H in an anisotropic trap: finding a lower bound with a short, complete proof

An electron moves at distance r from a charge 1 fixed at the origin, and at distance ρ from the z axis. A harmonic trap centred on the origin has frequency 2 along z and 0.5 across. E is the ground-state energy. In atomic units
  H = −∇²/2 + V, with V = −1/r + ρ²/8 + 2z².
A large variational calculation gives a computed E, which guides the searches but is not used in the proofs. The task is to prove a lower bound without a basis set, and to find an upper bound.

The configurations are 0 ≤ ρ ≤ r, and V = −1/r + 2r² − 15ρ²/8. The lowest state is unique and has no nodes, so it is a function of r and ρ. With Δ = ∇²,
  |∇r|² = 1, |∇ρ|² = 1, ∇r·∇ρ = ρ/r, Δr = 2/r, Δρ = 1/ρ.

The local energy of φ = exp(−S) is
  W = Hφ/φ = V + ΔS/2 − |∇S|²/2.
For any state ψ of this form, integration by parts gives ⟨ψ|H − W|ψ⟩ = ∫|∇ψ − ψ∇φ/φ|²/2 ≥ 0, so E ≥ inf W (Barta's inequality). Here S must be finite inside the region. It may have cusps, but no kink across a surface, which would add a delta function to W. To be checked by hand, the proof must be short, so allow at most 15 terms in the numerator of W minus a constant, as one fraction in r and ρ. Limits are for ε → 0⁺. Proved bounds are rounded outwards.

A beam search adds simple terms to S one at a time, within that limit, with constants sized from the variational calculation. At each step it keeps up to three forms of S, judged by their gap to the computed E and the length of the numerator, and in all it tries about 70. The steps below retrace the winning form, and show in hindsight that all but the last fall short of the final bound. Each new term is compared with others that are picked afterwards, from those that do clearly worse, or from the best few of those that are too long for the search.

Start with S = αr, for which
  W = (α − 1)/r − α²/2 + 2r² − 15ρ²/8.
A search over simple configurations finds one that bounds inf W from above.
  At r = 1, ρ = 1 (perpendicular to the axis), W is W₁ = −α²/2 + α − 7/8.
So inf W ≤ W₁ = −3/8 − (α − 1)²/2. Whatever the coefficients, that is at most −0.37.

Some candidates for a term βf, with all the coefficients optimized (computed):
  f | terms in the numerator | best β | inf W
  (r² − ρ²)/(2 + r)² | 20 | 2.0 | −0.18
  ρ³/r | 9 | −0.23 | −0.28
  r² − ρ² | 6 | 0.42 | 0.01
The winning form has f = r² − ρ², for which Δf = 2, so that S = αr + β(r² − ρ²) and
  W = (α − 1)/r + β + 2r² − (16β² + 15)ρ²/8 − (α + 2βr)²/2 + 2βρ²(α + 2βr)/r.
A search over simple configurations finds a few that bound inf W from above.
  At r = 1, ρ = 1 (perpendicular to the axis), W is W₁ = −α²/2 + α + β − 7/8.
  At r = 0.5, ρ = 0 (along the axis), W is W₂ = −α²/2 − αβ − β²/2 + 2α + β − 3/2.
So inf W ≤ W₁/2 + W₂/2 = −α²/2 − αβ/2 − β²/4 + 3α/2 + β − 19/16 = 1/16 − (2α + β − 3)²/8 − (β − 1)²/8. Whatever the coefficients, that is at most 0.07.

Some candidates for a term γf, with all the coefficients optimized (computed):
  f | terms in the numerator | best γ | inf W
  ln(2 + r) | 10 | −1.8 | 0.109
  ρ³/r | 13 | no gain (meaning under about 1% of what is left to gain)
  (r² − ρ²)/(2 + r)² | 22 | −1.9 | 0.126
  ρ³/r² | 13 | no gain
  ρ⁶/r⁵ | 13 | −0.0094 | 0.028
  ρ⁴/r³ | 13 | −0.0081 | 0.022
  ρ²/(2 + ρ) | 24 | 0.52 | 0.170
  ρ² | 6 | 0.15 | 0.119
Another candidate within the limit, ln(2 + ρ²), does better at this step. But the winning form has f = ρ², for which Δf = 4, so that S = αr + β(r² − ρ²) + γρ² and
  W = (α − 1)/r + β + 2γ + 2r² − 15ρ²/8 − (α + 2βr)²/2 − (2γρ − 2βρ)²/2 − ρ(2γρ − 2βρ)(α + 2βr)/r.
A search over simple configurations finds a few that bound inf W from above.
  At r = ε, ρ = ε (at the origin, perpendicular to the axis), εW tends to C₁ = α − 1, which must not be negative.
  At r = 1.5, ρ = 1.5 (perpendicular to the axis), W is W₁ = −α²/2 − 3αγ − 9γ²/2 + 2α/3 + β + 2γ − 37/96.
  At r = 0.5, ρ = 0 (along the axis), W is W₂ = −α²/2 − αβ − β²/2 + 2α + β + 2γ − 3/2.
So inf W ≤ 2W₁/5 + 3W₂/5 + C₁/5 = −α²/2 − 3αβ/5 − 6αγ/5 − 3β²/10 − 9γ²/5 + 5α/3 + β + 2γ − 301/240 = 97/720 − (15α + 9β + 18γ − 25)²/450 − 3(β − 3γ)²/25. Whatever the coefficients, that is at most 0.14.

Some candidates for a term δf, with all the coefficients optimized (computed):
  f | terms in the numerator | best δ | inf W
  ρ⁴/r² | 12 | −0.043 | 0.164
  ρ³/r² | 13 | no gain
  ρ⁴/(1 + r²) | 35 | −0.067 | 0.200
  ρ²/r | 10 | 0.074 | 0.184
  ρ⁴/(0.5 + r)² | 30 | −0.090 | 0.194
  ρ³/r | 13 | −0.076 | 0.155
  ln(1 + r) | 10 | −0.10 | 0.122
The winning form has f = ρ²/r, for which Δf = 4/r − 4ρ²/r³, so that S = αr + β(r² − ρ²) + γρ² + δρ²/r.
The optimum has α ≈ 1.00, β ≈ 0.677, γ ≈ 0.108 and δ ≈ 0.0737. To leave room to round the coefficients, aim for E ≥ 0.17.

Round the coefficients to fractions one at a time, optimizing the rest again. Repeat with larger denominators, and keep the shortest proof found. With S = r + 17(r² − ρ²)/25 + ρ²/10 + 2ρ²/(25r),
  ∂S/∂r = 1 − 2ρ²/(25r²) + 34r/25
  ∂S/∂ρ = 4ρ/(25r) − 29ρ/25
  ΔS = 58/(25r) − 8ρ²/(25r³) + 44/25
Multiply W − 0.17 by D = 5000r⁴, which is positive, one part at a time:
  D(V − 0.17) = −5000r³ − 850r⁴ + 10000r⁶ − 9375r⁴ρ²
  DΔS/2 = 5800r³ − 800rρ² + 4400r⁴
  D|∇S|²/2 = 4(25r² − 2ρ² + 34r³)² − 8ρ²(25r² − 2ρ² + 34r³)(29r − 4) + 4r²ρ²(29r − 4)²
    = 2500r⁴ + 464r²ρ² − 48ρ⁴ + 6800r⁵ − 6184r³ρ² + 464rρ⁴ + 4624r⁶ − 4524r⁴ρ²
  N = D(W − 0.17) = 800r³ − 800rρ² + 1050r⁴ − 464r²ρ² + 48ρ⁴ − 6800r⁵ + 6184r³ρ² − 464rρ⁴ + 5376r⁶ − 4851r⁴ρ²
Put ρ = rv, with r ≥ 0 and 0 ≤ v ≤ 1. Then
  N = 800r³ + 1050r⁴ − 6800r⁵ − 800r³v² + 5376r⁶ − 464r⁴v² + 6184r⁵v² − 4851r⁶v² + 48r⁴v⁴ − 464r⁵v⁴
Rounding each coefficient down gives N ≥ 2Q, where
  Q = r³Q₁
  Q₁ = 400 + 525r − 3400r² − 400v² + 2685r³ − 232rv² + 3090r²v² − 2430r³v² + 24rv⁴ − 232r²v⁴
    = 25(1 + 6r)(1 − v²)(3 − 4r)² + 5(1 − r)²(1 − v²)(35 + 44rv²) + 3rv²(12v² − 11r)²/2 + 125r(1 − v²)(2 − 3r + rv²)²/4 + 73rv²(1 − rv²)² + rv²(1 − v²)(5r + 216v² + 5r²v²) + r³(1 − v⁴)(15 + 148v²)/4 + r³v²/4 + 28rv⁴ + r³v⁶/4
In the final forms, every term is a product of squares and of factors that are nonnegative in the allowed ranges, so W ≥ 0.17 everywhere, and E ≥ 0.17.

For an upper bound, try ψ = P exp(−S), with S = αr and P a polynomial. With the parameters optimized (computed), a constant polynomial gives 0.514. Add up to three more terms, one at a time, for as long as each closes at least 5% of the gap to the computed E and leaves the working short.
For the first of them, eight candidates are tried. The best, and a few of those that do clearly worse, would give:
  r² − ρ²: 0.384
  r: 0.419
  r²: 0.421
Keep r² − ρ².
The other seven are tried for the next term, and are listed in the same way:
  rρ²: 0.384
  r: 0.302
  r⁴: 0.376
Keep r.
The other six are tried for the next term. The best, r², would give 0.301, which gains too little, so it is not kept.

Take S = 11r/5 and P = 4 − 5(r² − ρ²) + 8r. By the variational principle E ≤ ⟨WP² + |∇P|²/2⟩/⟨P²⟩, where ⟨X⟩ is the mean of X with weight exp(−2S). Here
  W = V + ΔS/2 − |∇S|²/2 = 6/(5r) − 121/50 + 2r² − 15ρ²/8
  P² = 16 + 64r + 24r² + 40ρ² − 80r³ + 80rρ² + 25r⁴ − 50r²ρ² + 25ρ⁴
  |∇P|²/2 = 32 − 80r + 80ρ²/r + 50r² − 50ρ²
Averaged over directions, ρ² → 2r²/3, ρ⁴ → 8r⁴/15 and ρ⁶ → 16r⁶/35. The radial integral has the weight r², with r from 0 to ∞. Every integrand is then a polynomial times an exponential, and ∫rⁿ exp(−kr) = n!/kⁿ⁺¹.
With the exact means, ⟨P²⟩ ≈ 77.06 and ⟨WP² + |∇P|²/2⟩ ≈ 23.30, which proves E ≤ 0.303.

Together, 0.17 ≤ E ≤ 0.303, a window of 0.133.